Gap between bands −2 and −1 in the continuum model of graphene twisted by 1.25°, with a 20 meV bias

Write wave vectors in the basis of two unit moiré reciprocal vectors, the second 60° anticlockwise of the first, so that G has integer entries and K = (1/3, 1/3). In one valley and in meV, layer 1 has 375 σ·p + 10 with p = k + G + K, and layer 2 has 375 σ·p − 10 with p = k + G − K. Tunnelling from 2 to 1 is T = Σ (40 + 120 σ·n) exp(iq·r), over q = (−1/3, −1/3), (2/3, −1/3), (−1/3, 2/3), where n is q's direction turned anticlockwise by 90°. Number the bands in order as …, −1, 1, …, continuing from the bare cones. Bound Δ = min E₋₁(k) − max E₋₂(k).

Bounds, including those on ‖W‖ and |k| below, are rounded outwards (lower ones down, upper ones up). Percentages and bounds on Δ come from the printed numbers.

T is 40 times one sum of three phases on its diagonal, and 120 times two others off it, and the three sums' squared sizes add up to 9. So W, which is all of H but the kinetic term, has ‖W‖ ≤ 3√(40² + 120²) + 10 ≤ 390.

H has no lowest level, so a truncated matrix A gives no bound by itself. In the window |E| < 190, and for |k| ≤ 0.578, an omitted wave keeps a margin d = 375(|G ± K| − 0.578) − 390 − 190. If every d is positive, the omitted block of H − E has an inverse between ±1/d, even while W is being switched on. So by the Schur complement, with N states kept, bands −2 and −1 lie between levels N/2 − 1 and N/2 of A − R and the same levels of A + R, where R = Σ W|p⟩⟨p|W/d over the omitted states. A bound counts only if it falls inside the window. Where a coarse search puts the edges:

states | least d | E₋₂ at (1/18, 1/18), in A | certified | E₋₁ at Γ, in A | certified
24 | 375(√(7/3) − 0.578) − 580 ≈ −224 | −101.83 | no bound | −8.41 | no bound
48 | 375(√(13/3) − 0.578) − 580 ≈ −16 | −100.99 | no bound | −8.30 | no bound
108 | 375(√(25/3) − 0.578) − 580 ≈ 286 | −101.004 | [−101.006, −101.002] | −8.381 | [−8.383, −8.379]

In A, E₋₂ is too low with 24 states and too high with 48 states, and E₋₁ is too low with 24 states and too high with 48 states. Threefold rotations leave 1/3 of the zone, a polygon with corners Γ = (0, 0), M′ = (1/2, −1/2), M = (0, 1/2), K′ = (2/3, −1/3) and K = (1/3, 1/3).

k | bare cones | E₋₂ | E₋₁
Γ | −217, −217 | [−103.7, −103.6] | [−8.4, −8.3]
M′ | −108, −108 | [−148.9, −148.7] | [−3.3, −3.2]
K | −217, 0 | [−156.5, −156.4] | [−0.6, −0.5]
K′ | −217, 0 | [−164.8, −164.6] | [0.5, 0.6]

A is affine in k. On a triangle, the top Ritz value of A + R in the centre's states up to band −2 is convex, and so greatest at a corner. Six triangles give E₋₂ ≤ −68.9:

corners | top Ritz value there
Γ, M, (1/6, 1/6) | −69.1, −139.2, −115.9
Γ, (1/3, −1/6), K | −70.7, −99.9, −132.5
Γ, M′, (1/3, −1/6) | −68.9, −138.8, −117.8
(1/6, 1/6), M, K | −114.8, −141.5, −150.4
(1/3, −1/6), M′, K′ | −116.6, −141.5, −158.8
(1/3, −1/6), K′, K | −109.0, −150.8, −122.0

For E₋₁, add to A − R a large multiple of the projector on the centre's states up to band −2. By its rank, the least eigenvalue is still at most the level that bounds E₋₁. That is concave, and so least at a corner. Six triangles give E₋₁ ≥ −39.1, as the worst cell keeps the better bound that the same test gave on a larger cell, from which it was cut:

corners | least eigenvalue there | bound kept from a larger cell
Γ, M, (1/6, 1/6) | −36.5, −23.2, −7.6 | –
Γ, (1/3, −1/6), K | −30.4, −22.0, −39.4 | −39.1 on Γ, K′, K
Γ, M′, (1/3, −1/6) | −36.5, −23.3, −7.1 | –
(1/6, 1/6), M, K | −12.5, −10.8, −8.2 | –
(1/3, −1/6), M′, K′ | −11.9, −10.7, −6.9 | –
(1/3, −1/6), K′, K | −14.3, −18.6, −37.9 | –

Conversely, E₋₂ ≥ −100.38 at about (0.083, 0.005), found by the bisection below, and E₋₁ ≤ −8.379 at Γ, so Δ ≤ 92.001. The slack is the distance to that, as a share of its size. Now bisect the worst cell repeatedly, each half keeping its parent's bound if that is better.

triangles | max E₋₂ ≤ | min E₋₁ ≥ | Δ ≥ | slack | time
6 + 6 | −68.9 | −39.1 | 29.8 | 68% | 0.2 s
24 + 24 | −98.4 | −12.8 | 85.6 | 7.0% | 1.2 s
100 + 100 | −100.34 | −8.51 | 91.83 | 0.19% | 4.9 s

So 91.83 ≤ Δ ≤ 92.001 meV. Discarding the cells whose bounds rule them out puts the maximum within 0.048 of (0.083, 0.005), up to symmetry.